Anticommuting sets for eight Majorana fermions with ten couplings

The γᵢ are Hermitian, with γᵢγⱼ + γⱼγᵢ = 2δᵢⱼ, and act on 16 states, of both fermion parities. A string is a Hermitian product such as iγ₁γ₂, and squares to 1. Enclose the lowest eigenvalue E₀ of
  (a) H = iγ₃γ₄ − 4iγ₅γ₆ + 2iγ₆γ₇ − γ₁γ₂γ₃γ₈ − 3γ₁γ₂γ₄γ₆ − 2γ₁γ₃γ₄γ₅ + 2γ₁γ₃γ₅γ₈ + γ₁γ₃γ₆γ₇ − 2γ₂γ₃γ₅γ₈ + 2γ₄γ₆γ₇γ₈
  (b) H = −iγ₃γ₄ − iγ₅γ₆ − iγ₆γ₇ + γ₁γ₂γ₃γ₈ − γ₁γ₂γ₄γ₆ + γ₁γ₃γ₄γ₅ − γ₁γ₃γ₅γ₈ − γ₁γ₃γ₆γ₇ + γ₂γ₃γ₅γ₈ − γ₄γ₆γ₇γ₈

Bounds are rounded outwards (lower ones down, upper ones up). Percentages come from the rounded numbers as printed.

(a) Giving each term its own lowest eigenvalue, E₀ ≥ −20. These terms anticommute:
  iγ₃γ₄ with γ₁γ₂γ₃γ₈, γ₁γ₂γ₄γ₆, γ₁γ₃γ₅γ₈, γ₁γ₃γ₆γ₇, γ₂γ₃γ₅γ₈, γ₄γ₆γ₇γ₈
  iγ₅γ₆ with iγ₆γ₇, γ₁γ₂γ₄γ₆, γ₁γ₃γ₄γ₅, γ₁γ₃γ₅γ₈, γ₁γ₃γ₆γ₇, γ₂γ₃γ₅γ₈, γ₄γ₆γ₇γ₈
  iγ₆γ₇ with γ₁γ₂γ₄γ₆
  γ₁γ₂γ₃γ₈ with γ₁γ₃γ₅γ₈, γ₂γ₃γ₅γ₈, γ₄γ₆γ₇γ₈
  γ₁γ₂γ₄γ₆ with γ₁γ₃γ₅γ₈, γ₂γ₃γ₅γ₈
  γ₁γ₃γ₄γ₅ with γ₁γ₃γ₅γ₈, γ₄γ₆γ₇γ₈
  γ₁γ₃γ₅γ₈ with γ₂γ₃γ₅γ₈, γ₄γ₆γ₇γ₈
  γ₁γ₃γ₆γ₇ with γ₂γ₃γ₅γ₈
  γ₂γ₃γ₅γ₈ with γ₄γ₆γ₇γ₈
A sum Σ aP of mutually anticommuting strings squares to Σ a², so it is at least −√(Σ a²). Splitting the terms into such groups,
  iγ₃γ₄ − γ₁γ₂γ₃γ₈ + 2γ₁γ₃γ₅γ₈ − 2γ₂γ₃γ₅γ₈ + 2γ₄γ₆γ₇γ₈ ≥ −√(1 + 1 + 4 + 4 + 4) = −√14
  −3γ₁γ₂γ₄γ₆ − 4iγ₅γ₆ + 2iγ₆γ₇ ≥ −√(9 + 16 + 4) = −√29
  −2γ₁γ₃γ₄γ₅ + γ₁γ₃γ₆γ₇ ≥ −3 (term by term)
and E₀ ≥ −3 − √14 − √29 ≥ −12.1269.

Putting a = ⟨P⟩ gives Σ⟨P⟩² ≤ 1 on any such set. These inequalities can be added with weights, even where the sets overlap. The weighted sets
  5 × {iγ₅γ₆, iγ₆γ₇, γ₁γ₂γ₄γ₆}
  2 × {iγ₅γ₆, γ₁γ₂γ₄γ₆, γ₁γ₃γ₅γ₈, γ₂γ₃γ₅γ₈}
  2 × {iγ₅γ₆, γ₁γ₃γ₆γ₇, γ₂γ₃γ₅γ₈}
  3 × {iγ₃γ₄, γ₁γ₂γ₃γ₈, γ₁γ₃γ₅γ₈, γ₂γ₃γ₅γ₈, γ₄γ₆γ₇γ₈}
  4 × {iγ₅γ₆, γ₁γ₃γ₄γ₅, γ₁γ₃γ₅γ₈, γ₄γ₆γ₇γ₈}
add up to 3⟨iγ₃γ₄⟩² + 13⟨iγ₅γ₆⟩² + 5⟨iγ₆γ₇⟩² + 3⟨γ₁γ₂γ₃γ₈⟩² + 7⟨γ₁γ₂γ₄γ₆⟩² + 4⟨γ₁γ₃γ₄γ₅⟩² + 9⟨γ₁γ₃γ₅γ₈⟩² + 2⟨γ₁γ₃γ₆γ₇⟩² + 7⟨γ₂γ₃γ₅γ₈⟩² + 7⟨γ₄γ₆γ₇γ₈⟩² ≤ 16. By Cauchy–Schwarz, with each squared coupling divided by its coefficient in that sum,
  ⟨H⟩² ≤ 16·(1/3 + 16/13 + 4/5 + 1/3 + 9/7 + 4/4 + 4/9 + 1/2 + 4/7 + 4/7) = 463256/4095,
so E₀ ≥ −10.6362.

For an upper bound, start from the uniform mixture with γ₁γ₂γ₄γ₆ = 1, γ₁γ₃γ₆γ₇ = γ₄γ₆γ₇γ₈ = −1. With c = cos θ and s = sin θ, U = exp(iθG/2) has U†PU = cP + i·sPG if P anticommutes with G. Apply U in turn for
  G = γ₁γ₂γ₄γ₅, c₁ = 4/5, s₁ = 3/5
  G = iγ₁γ₃γ₅γ₆γ₇γ₈, c₂ = 21/29, s₂ = −20/29
  G = γ₁γ₂γ₄γ₇, c₃ = 4/5, s₃ = 3/5
  G = iγ₁γ₂γ₅γ₆γ₇γ₈, c₄ = 12/13, s₄ = 5/13
Only products of the fixed strings have nonzero means in the starting state, so ⟨iγ₃γ₄⟩ = ⟨γ₁γ₂γ₃γ₈⟩ = ⟨γ₁γ₃γ₅γ₈⟩ = 0, ⟨iγ₅γ₆⟩ = s₁ = 3/5, ⟨iγ₆γ₇⟩ = −c₁s₃ = −12/25, ⟨γ₁γ₂γ₄γ₆⟩ = c₁c₃c₄ = 192/325, ⟨γ₁γ₃γ₄γ₅⟩ = −c₁s₂ = 16/29, ⟨γ₁γ₃γ₆γ₇⟩ = −c₁c₄ = −48/65, ⟨γ₂γ₃γ₅γ₈⟩ = c₁s₄ = 4/13, ⟨γ₄γ₆γ₇γ₈⟩ = −c₁c₂c₄ = −1008/1885. This gives ⟨H⟩ = −4·(3/5) + 2·(−12/25) − 3·(192/325) − 2·(16/29) − 48/65 − 2·(4/13) + 2·(−1008/1885) ≤ −8.6590.

Hence −10.6362 ≤ E₀ ≤ −8.6590, a gap of 23% of the trial energy's depth below the spectrum's mean (at 0). Numerically (uncertified) E₀ ≈ −10.1649, so the upper bound has 76% of the slack. In the numerical ground state the sets have Σ⟨P⟩² ≈ 0.93, 0.80, 0.93, 0.95, 0.97. Equality in the bound would need, among other things, ⟨γ₂γ₃γ₅γ₈⟩ ≈ 0.43, ⟨γ₁γ₃γ₄γ₅⟩ ≈ 0.75 and ⟨iγ₃γ₄⟩ ≈ −0.50, where that state has 0.33, 0.68 and −0.37.

(b) Term by term, E₀ ≥ −10. Grouping the terms,
  −iγ₃γ₄ + γ₁γ₂γ₃γ₈ − γ₁γ₃γ₅γ₈ + γ₂γ₃γ₅γ₈ − γ₄γ₆γ₇γ₈ ≥ −√(1 + 1 + 1 + 1 + 1) = −√5
  −γ₁γ₂γ₄γ₆ − iγ₅γ₆ − iγ₆γ₇ ≥ −√(1 + 1 + 1) = −√3
  γ₁γ₃γ₄γ₅ − γ₁γ₃γ₆γ₇ ≥ −2 (term by term)
and E₀ ≥ −2 − √3 − √5 ≥ −5.9682.

The weighted sets
  5 × {iγ₅γ₆, iγ₆γ₇, γ₁γ₂γ₄γ₆}
  4 × {iγ₃γ₄, γ₁γ₃γ₆γ₇, γ₂γ₃γ₅γ₈}
  5 × {iγ₃γ₄, γ₁γ₂γ₃γ₈, γ₁γ₃γ₅γ₈, γ₂γ₃γ₅γ₈, γ₄γ₆γ₇γ₈}
  4 × {iγ₅γ₆, γ₁γ₃γ₄γ₅, γ₁γ₃γ₅γ₈, γ₄γ₆γ₇γ₈}
add up to 9⟨iγ₃γ₄⟩² + 9⟨iγ₅γ₆⟩² + 5⟨iγ₆γ₇⟩² + 5⟨γ₁γ₂γ₃γ₈⟩² + 5⟨γ₁γ₂γ₄γ₆⟩² + 4⟨γ₁γ₃γ₄γ₅⟩² + 9⟨γ₁γ₃γ₅γ₈⟩² + 4⟨γ₁γ₃γ₆γ₇⟩² + 9⟨γ₂γ₃γ₅γ₈⟩² + 9⟨γ₄γ₆γ₇γ₈⟩² ≤ 18. By Cauchy–Schwarz,
  ⟨H⟩² ≤ 18·(1/9 + 1/9 + 1/5 + 1/5 + 1/5 + 1/4 + 1/9 + 1/4 + 1/9 + 1/9) = 149/5,
so E₀ ≥ −5.4590.

For an upper bound, start from the state with γ₁γ₃γ₄γ₅ = γ₁γ₂γ₃γ₈ = −1, γ₁γ₂γ₄γ₆ = γ₁γ₃γ₆γ₇ = 1. Apply U in turn for
  G = γ₁γ₂γ₄γ₇, c₁ = 21/29, s₁ = −20/29
  G = iγ₁γ₂γ₃γ₄γ₆γ₇, c₂ = 15/17, s₂ = 8/17
  G = iγ₁γ₂γ₅γ₆γ₇γ₈, c₃ = 24/25, s₃ = 7/25
  G = iγ₂γ₅, c₄ = 24/25, s₄ = 7/25
Then ⟨iγ₃γ₄⟩ = ⟨iγ₅γ₆⟩ = 0, ⟨iγ₆γ₇⟩ = −s₁ = 20/29, ⟨γ₁γ₂γ₃γ₈⟩ = −c₂c₃c₄ = −1728/2125, ⟨γ₁γ₂γ₄γ₆⟩ = c₁c₃c₄ = 12096/18125, ⟨γ₁γ₃γ₄γ₅⟩ = −c₂c₄ = −72/85, ⟨γ₁γ₃γ₅γ₈⟩ = c₂c₃s₄ = 504/2125, ⟨γ₁γ₃γ₆γ₇⟩ = c₃ = 24/25, ⟨γ₂γ₃γ₅γ₈⟩ = −s₃ = −7/25, ⟨γ₄γ₆γ₇γ₈⟩ = s₂c₃ = 192/425. This gives ⟨H⟩ = −20/29 − 1728/2125 − 12096/18125 − 72/85 − 504/2125 − 24/25 − 7/25 − 192/425 ≤ −4.9461.

Hence −5.4590 ≤ E₀ ≤ −4.9461, a gap of 10% of the trial energy's depth below the spectrum's mean (at 0). Numerically E₀ ≈ −5.2320, so the upper bound has 56% of the slack. In the ground state the sets have Σ⟨P⟩² ≈ 0.93, 0.91, 0.97, 0.99. Equality in the bound would need, among other things, ⟨iγ₅γ₆⟩ ≈ 0.37, ⟨γ₁γ₂γ₄γ₆⟩ ≈ 0.66 and ⟨iγ₃γ₄⟩ ≈ 0.37, where that state has 0.21, 0.53 and 0.29.